Which excitation classes a density-matrix bound needs: PbH₂, (6e, 6o)

The model geometry is C2v, with these bond lengths in Å: each Pb–H 1.85. Angle: H1–Pb–H2 90°. H is the Coulomb Hamiltonian of 6 electrons in the 6 natural orbitals of a ¹A₁ CASSCF/def2-SVP (core potential on Pb) solution, with 9 inner orbitals (4 a₁, 1 a₂, 2 b₁, 2 b₂) kept full. This finite model is defined by its integrals in double precision, and its lower bounds say nothing about the continuum.

Orbitals (C2v labels; main atomic weights):
1 (a₁): σ(Pb–H); Pb 6s 60%, H 1s 32%
2 (b₂): σ(Pb–H); H 1s 59%, Pb 6p 40%
3 (a₁): nonbonding; Pb 6p 51%, Pb 6s 26%
4 (b₂): σ*(Pb–H); Pb 6p 56%, H 1s 41%
5 (a₁): σ*(Pb–H); H 1s 45%, Pb 6p 42%
6 (b₁): Pb 6pπ

The determinant Φ with occupations |222000⟩ lies at −192.9443 hartree. E is H's lowest singlet eigenvalue, in millihartree (mEh) from there, and −E will be called the correlation energy. If operators are sorted by whether each index is filled or empty in Φ, which classes tighten the lower bound?

Energy bounds are rounded outwards (lower ones down, upper ones up). The gaps and percentages that follow come from the printed numbers.

⟨H⟩ is linear in the one- and two-electron density matrices (the moments), so its minimum under conditions that every state obeys is a lower bound, here certified in interval arithmetic. The minimizing moments are called the optimum. With annihilators a, occupations n = a†a and their total N, ⟨B†B⟩ ≥ 0 for any linear combination B of monomials aa (D), a†a† (Q) or a†a (G). For aaa (T1) or a†aa (T2), the three-electron terms cancel in ⟨B†B + BB†⟩ ≥ 0. The moments are spin-invariant, and obey the sum rules ⟨X(N − 6)⟩ = ⟨XS_z⟩ = 0 for X = 1 or a†a.

Full CI (56 ¹A₁ functions) gives a state Ψ with the leading weights |222000⟩ 0.943, |211110⟩ 0.012, |220002⟩ 0.0098, |202200⟩ 0.0070, |121002⟩ 0.0059, |112110⟩ 0.0054 and occupations 1.979, 1.958, 1.948, 0.041, 0.038, 0.036. Ψ proves E ≤ −49.2361 and is numerically exact, so a lower bound's gap to that is its own slack. DQG gives E ≥ −51.24 in 0.1 s, a gap of 2.0039 mEh, or 4.1% of the correlation energy.

Write o for an annihilator on the filled orbitals 1, 2 and 3, and v for one on the empty 4, 5 and 6. The column Φ has ⟨B†B⟩, or ⟨B†B + BB†⟩, in Φ for a monomial B on distinct spin orbitals. Moments are uncertified. Barring one class of monomials from the B of DQG gives:
class | monomials | Φ | E ≥ without it | factor on the gap
oo (D) | C(6,2) = 15 | 1 | −52.64 | ×1.70
ov (D) | 6×6 = 36 | 0 | −51.58 | ×1.17
vv (D) | C(6,2) = 15 | 0 | −52.94 | ×1.85
o†o† (Q) | C(6,2) = 15 | 0 | −55.63 | ×3.19
o†v† (Q) | 6×6 = 36 | 0 | −52.48 | ×1.62
v†v† (Q) | C(6,2) = 15 | 1 | −55.37 | ×3.06
o†o (G) | 6×6 = 36 | 0 | −56.99 | ×3.87
o†v (G) | 6×6 = 36 | 0 | −57.99 | ×4.37
v†o (G) | 6×6 = 36 | 1 | −56.59 | ×3.67
v†v (G) | 6×6 = 36 | 0 | −53.77 | ×2.26

Without vv, the optimum violates D, for example on orbitals 3 [nonbonding], 4 [σ*(Pb–H)] and 6 [Pb 6pπ]. Take B₁ = a₃↓a₃↑, B₂ = a₆↓a₆↑ and B₃ = a₄↓a₄↑.
rounded mean of | Ψ | optimum
B₁†B₁ = n₃↑n₃↓ | 0.964 | 0.962
B₂†B₂ = n₆↑n₆↓ | 0.018 | 0.019
B₃†B₃ = n₄↑n₄↓ | 0.012 | 0.011
B₁†B₂ = a†₃↑a†₃↓a₆↓a₆↑ | −0.099 | −0.120
B₁†B₃ = a†₃↑a†₃↓a₄↓a₄↑ | −0.056 | −0.072
B₂†B₃ = a†₆↑a†₆↓a₄↓a₄↑ | 0.005 | −0.017
For B = B₁ + 4B₂ + 4B₃, the last column gives ⟨B†B⟩ = 0.962 + 16×0.019 + 16×0.011 − 8×0.120 − 8×0.072 − 32×0.017 = −0.638, against 0.364 in Ψ.

Without o†o†, the optimum violates Q, for example on orbitals 2 [σ(Pb–H)], 3 [nonbonding] and 4 [σ*(Pb–H)]. Take B₁ = a†₄↑a†₄↓, B₂ = a†₃↑a†₃↓ and B₃ = a†₂↑a†₂↓.
rounded mean of | Ψ | optimum
B₁†B₁ = (1−n₄↑)(1−n₄↓) = 1 − n₄↑ − n₄↓ + n₄↑n₄↓ | 0.970 | 0.971
B₂†B₂ = (1−n₃↑)(1−n₃↓) = 1 − n₃↑ − n₃↓ + n₃↑n₃↓ | 0.016 | 0.017
B₃†B₃ = (1−n₂↑)(1−n₂↓) = 1 − n₂↑ − n₂↓ + n₂↑n₂↓ | 0.012 | 0.011
B₁†B₂ = a₄↓a₄↑a†₃↑a†₃↓ = a†₃↑a†₃↓a₄↓a₄↑ | −0.056 | −0.081
B₁†B₃ = a₄↓a₄↑a†₂↑a†₂↓ = a†₂↑a†₂↓a₄↓a₄↑ | −0.084 | −0.095
B₂†B₃ = a₃↓a₃↑a†₂↑a†₂↓ = a†₂↑a†₂↓a₃↓a₃↑ | 0.008 | −0.004
For B = B₁ + 4B₂ + 5B₃, the last column gives ⟨B†B⟩ = 0.971 + 16×0.017 + 25×0.011 − 8×0.081 − 10×0.095 − 40×0.004 = −0.240, against 0.558 in Ψ.

Without o†v, the optimum violates G, for example on orbitals 2 [σ(Pb–H)], 3 [nonbonding] and 4, 5 [σ*(Pb–H)]. Take B₁ = a†₅↑a₂↑, B₂ = a†₃↑a₄↑ and B₃ = a†₃↓a₄↓.
rounded mean of | Ψ | optimum
B₁†B₁ = n₂↑(1−n₅↑) = n₂↑ − n₂↑n₅↑ | 0.970 | 0.967
B₂†B₂ = (1−n₃↑)n₄↑ = n₄↑ − n₃↑n₄↑ | 0.007 | 0.015
B₃†B₃ = (1−n₃↓)n₄↓ = n₄↓ − n₃↓n₄↓ | 0.007 | 0.015
B₁†B₂ = a†₂↑a₅↑a†₃↑a₄↑ = −a†₂↑a†₃↑a₅↑a₄↑ | 0.004 | 0.115
B₁†B₃ = a†₂↑a₅↑a†₃↓a₄↓ = −a†₂↑a†₃↓a₅↑a₄↓ | 0.057 | 0.118
B₂†B₃ = a†₄↑a₃↑a†₃↓a₄↓ = −a†₃↓a†₄↑a₄↓a₃↑ | 0.000 | −0.003
For B = B₁ − 3B₂ − 3B₃, the last column gives ⟨B†B⟩ = 0.967 + 9×0.015 + 9×0.015 − 6×0.115 − 6×0.118 − 18×0.003 = −0.215, against 0.730 in Ψ.

Now add one three-index class to DQG. An eigenvalue is the least value of a condition's mean square over B with coefficients of norm 1, here at the DQG optimum (– if above −10⁻⁵).
class | monomials | Φ | eigenvalue | E ≥ | gap closed
ooo (T1) | C(6,3) = 20 | 1 | – | −51.24 | 0%
oov (T1) | C(6,2)×6 = 90 | 0 | −0.0029 | −50.556 | 34%
ovv (T1) | 6×C(6,2) = 90 | 0 | −0.0021 | −50.852 | 19%
vvv (T1) | C(6,3) = 20 | 1 | – | −51.24 | 0%
o†oo (T2) | 6×C(6,2) = 90 | 0 | −0.0013 | −51.168 | 3.6%
o†ov (T2) | 6×6×6 = 216 | 0 | −0.0027 | −50.868 | 19%
o†vv (T2) | 6×C(6,2) = 90 | 1 | – | −51.24 | 0%
v†oo (T2) | 6×C(6,2) = 90 | 1 | – | −51.24 | 0%
v†ov (T2) | 6×6×6 = 216 | 0 | −0.0032 | −50.686 | 28%
v†vv (T2) | 6×C(6,2) = 90 | 0 | −0.0012 | −51.200 | 2.0%

Within oov, the DQG optimum violates T1, for example on orbitals 1, 2 [σ(Pb–H)], 3 [nonbonding] and 5 [σ*(Pb–H)]. Take B₁ = a₅↑a₃↑a₂↑ and B₂ = a₅↑a₂↑a₁↑ (braces are anticommutators).
rounded mean of | Ψ | DQG
{B₁†, B₁} = n₂↑n₃↑n₅↑ + (1−n₂↑)(1−n₃↑)(1−n₅↑) = 1 − n₂↑ − n₃↑ − n₅↑ + n₂↑n₃↑ + n₂↑n₅↑ + n₃↑n₅↑ | 0.0033 | 0.0051
{B₂†, B₂} = n₁↑n₂↑n₅↑ + (1−n₁↑)(1−n₂↑)(1−n₅↑) | 0.0058 | 0.0032
{B₁†, B₂} = −[n₂↑n₅↑ − (1−n₂↑)(1−n₅↑)]a†₃↑a₁↑ = (1 − n₂↑ − n₅↑)a†₃↑a₁↑ | −0.0042 | −0.0060
In the last column the cross term's size exceeds the Cauchy–Schwarz limit √(0.0051×0.0032) = 0.0040. For B = B₁ + B₂, ⟨B†B + BB†⟩ = 0.0051 + 0.0032 − 2×0.0060 = −0.0037, against 0.0007 in Ψ. Alone, this 2×2 block gives E ≥ −51.152, closing 4.4% of the gap.

Two classes in the same B also bring their cross terms. The best six of the 21 pairs within T1 or T2:
pair | their separate shares | E ≥ | gap closed
o†ov with v†ov | 19% and 28% | −50.056 | 59%
oov with ovv | 34% and 19% | −50.180 | 53%
oov with vvv | 34% and 0% | −50.223 | 51%
ovv with ooo | 19% and 0% | −50.251 | 49%
o†ov with v†oo | 19% and 0% | −50.348 | 45%
o†oo with v†ov | 3.6% and 28% | −50.354 | 44%

Across o†ov and v†ov, the DQG optimum violates T2, for example on orbitals 1, 2 [σ(Pb–H)], 3 [nonbonding] and 4, 5 [σ*(Pb–H)]. Take B₁ = a†₁↓a₄↑a₃↓, B₂ = a†₅↓a₄↑a₃↓ and B₃ = a†₄↓a₄↑a₂↓.
rounded mean of | Ψ | DQG
{B₁†, B₁} = (1−n₁↓)n₃↓n₄↑ + n₁↓(1−n₃↓)(1−n₄↑) = n₁↓ − n₁↓n₃↓ − n₁↓n₄↑ + n₃↓n₄↑ | 0.02129 | 0.02027
{B₂†, B₂} = n₃↓n₄↑(1−n₅↓) + (1−n₃↓)(1−n₄↑)n₅↓ | 0.01095 | 0.00893
{B₃†, B₃} = n₂↓n₄↑(1−n₄↓) + (1−n₂↓)(1−n₄↑)n₄↓ | 0.00831 | 0.00551
{B₁†, B₂} = −[n₃↓n₄↑ − (1−n₃↓)(1−n₄↑)]a†₅↓a₁↓ = (1 − n₃↓ − n₄↑)a†₅↓a₁↓ | −0.00007 | −0.00141
{B₁†, B₃} = [n₄↑ + (1−n₄↑)]a†₃↓a†₄↓a₂↓a₁↓ = a†₃↓a†₄↓a₂↓a₁↓ | −0.00005 | −0.00282
{B₂†, B₃} = −[n₄↑ + (1−n₄↑)]a†₃↓a†₄↓a₅↓a₂↓ = −a†₃↓a†₄↓a₅↓a₂↓ | −0.00798 | −0.00703
For B = B₁ + 3B₂ + 4B₃, the last column gives ⟨B†B + BB†⟩ = 0.02027 + 9×0.00893 + 16×0.00551 − 6×0.00141 − 8×0.00282 − 24×0.00703 = −0.01094, against 0.06046 in Ψ. Alone, this 3×3 block gains next to nothing.

Across oov and ovv, the DQG optimum violates T1, for example on orbitals 2 [σ(Pb–H)], 3 [nonbonding] and 4, 5 [σ*(Pb–H)]. Take B₁ = a₄↑a₃↑a₂↑ and B₂ = a₅↑a₄↑a₂↑.
rounded mean of | Ψ | DQG
{B₁†, B₁} = n₂↑n₃↑n₄↑ + (1−n₂↑)(1−n₃↑)(1−n₄↑) = 1 − n₂↑ − n₃↑ − n₄↑ + n₂↑n₃↑ + n₂↑n₄↑ + n₃↑n₄↑ | 0.0023 | 0.0005
{B₂†, B₂} = n₂↑n₄↑n₅↑ + (1−n₂↑)(1−n₄↑)(1−n₅↑) | 0.0000 | −0.0002
{B₁†, B₂} = −[n₂↑n₄↑ − (1−n₂↑)(1−n₄↑)]a†₃↑a₅↑ = (1 − n₂↑ − n₄↑)a†₃↑a₅↑ | 0.0000 | 0.0014
The last column's −0.0002 for B₂ is already impossible, and the cross term makes it worse. For B = B₁ − B₂, ⟨B†B + BB†⟩ = 0.0005 − 0.0002 − 2×0.0014 = −0.0025, against 0.0023 in Ψ. Alone, this 2×2 block gives E ≥ −51.191, closing 2.4% of the gap.

From the best pair, classes are added according to the eigenvalue that they expose at the last optimum.
added | eigenvalue | spin-adapted operators | E ≥ | gap over −E | DQG gap closed | seconds
o†ov, v†ov | −0.0041 | 162 | −50.056 | 1.7% | 59% | 0.3
o†vv | −0.0021 | 198 | −49.781 | 1.1% | 73% | 0.4
o†oo | −0.0011 | 234 | −49.3474 | 0.23% | 94% | 0.5
v†oo | −0.00007 | 270 | −49.3055 | 0.14% | 97% | 0.6
v†vv | −0.00009 | 306 | −49.2448 | 0.018% | 99.6% | 0.6
ooo, oov, ovv, vvv | not calculated | 396 | −49.2448 | 0.018% | 99.6% | 0.7

With 41% of the operators, o†ov and v†ov bring 59% of what all of T1 and T2 bring.